An electron in a hard sphere with a magnetic field

In atomic units and without spin, H = ½(p + A)², with A = 5(−y, x, 0), in the continuum ball r < 1, with ψ = 0 at its wall. Enclose E, the lowest level with L_z = −1 and odd parity in z. Levels are counted within that sector.

Bounds are rounded outwards (lower ones and floors down, upper ones up). Gaps come from the printed numbers.

Split off U = 12.5(x² + y²), which is at least 0 in the ball. The rest, including 5L_z, separates, and local energies bound its first levels:
level | orbital | at least
1 | 3d | 11.60
2 | 5g | 28.47
3 | 4d | 36.35

Try f = r²(1 − r)Y(2, −1), where Y(ℓ, m) are normalized spherical harmonics with Condon–Shortley signs.
  (x² + y²)Y(2, −1) = r²[(4/7)Y(2, −1) − (2√6/21)Y(4, −1)], and ⟨r²⟩ = 28/55.
With ⟨½p²⟩ = 18, E ≤ 18 − 5 + 40/11 ≤ 16.64, and the variance is 152.9. Temple's bound E ≥ ⟨H⟩ − variance/(ρ − ⟨H⟩) needs a floor ρ under level 2 but above ⟨H⟩, and 28.47 is one.

To raise it, replace U by sU, so that every level rises with s. A floor ρ for one level then stays valid at larger s. There, each negative root of (H − ρ)v = μ(H − ρ)²v in a basis gives a floor ρ + 1/μ for one of the levels below (Lehmann). With 56 polynomials, and each s chosen beforehand from their Ritz values:
s | floor used | new floors, from level 1 | seconds, given the matrices
1 | 36.35 for level 3 | 14.57, 31.74 | 0.004
With ρ = 31.74 as the floor for level 2, the single function f gives about 16.636 − 152.9/15.10, so E ≥ 6. Four orthogonal functions, each normalized, do better:
function | row of H | row of H² | coefficient
r²(1 − r)Y(2, −1) | 16.636, 7.830, −1.580, 0 | 429.719, 879.789, −96.356, −47.748 | 100
r²(1 − r)(r − 7/10)Y(2, −1) | 7.830, 46.414, −0.980, −1.212 | 879.789, 3911.887, −126.125, −217.039 | −23
r⁴(1 − r)Y(4, −1) | −1.580, −0.980, 38.082, 18.561 | −96.356, −126.125, 2359.870, 4485.276 | 6
r⁴(1 − r)(r − 11/14)Y(4, −1) | 0, −1.212, 18.561, 88.065 | −47.748, −217.039, 4485.276, 16337.895 | −2
That mixture has ⟨H⟩ ≈ 154435.73/10569 ≈ 14.612, ⟨H²⟩ ≈ 2280524.011/10569 ≈ 215.775 and variance 2.26, so 14.48 ≤ E ≤ 14.62.

Lehmann's lower bound is Temple's for the best mixture. Here it and Ritz's upper bound use polynomials in r, x, y and z that vanish at the wall, and Δ ≈ 17.2 is the distance to level 2.
degree | functions | Lehmann from 28.47 | Lehmann from 31.74 | Ritz | gap/Δ | seconds, given the matrices
3 | 1 | 3 | 6 | 17 | 0.64 | 0.003
4 | 2 | 14.43 | 14.48 | 14.71 | 0.013 | 0.004
5 | 4 | 14.43 | 14.48 | 14.63 | 0.0087 | 0.004
6 | 6 | 14.5732 | 14.5760 | 14.5786 | 1.5e-4 | 0.004
7 | 9 | 14.5757 | 14.57709 | 14.57810 | 5.9e-5 | 0.003
9 | 16 | 14.5778156 | 14.5778182 | 14.5778234 | 3.0e-7 | 0.003

The best function has ⟨x² + y²⟩ ≈ 0.225 (f has 0.291), and its largest weights are 0.9940 on Y(2, −1), 0.0059 on Y(4, −1) and 1.1e-5 on Y(6, −1) (uncertified).

Scaling the applied field:
factor | steps in s | level 2's floor before | after | lower | upper
0.1 | 0 | 32.97 | 32.97 | 16.1400 | 16.1401
0.3 | 0 | 31.97 | 31.97 | 15.3893 | 15.3894
0.7 | 0 | 29.97 | 29.97 | 14.6035 | 14.6036
1 | 1 | 28.47 | 31.74 | 14.5778 | 14.5779
1.3 | 1 | 26.97 | 32.31 | 14.9522 | 14.9523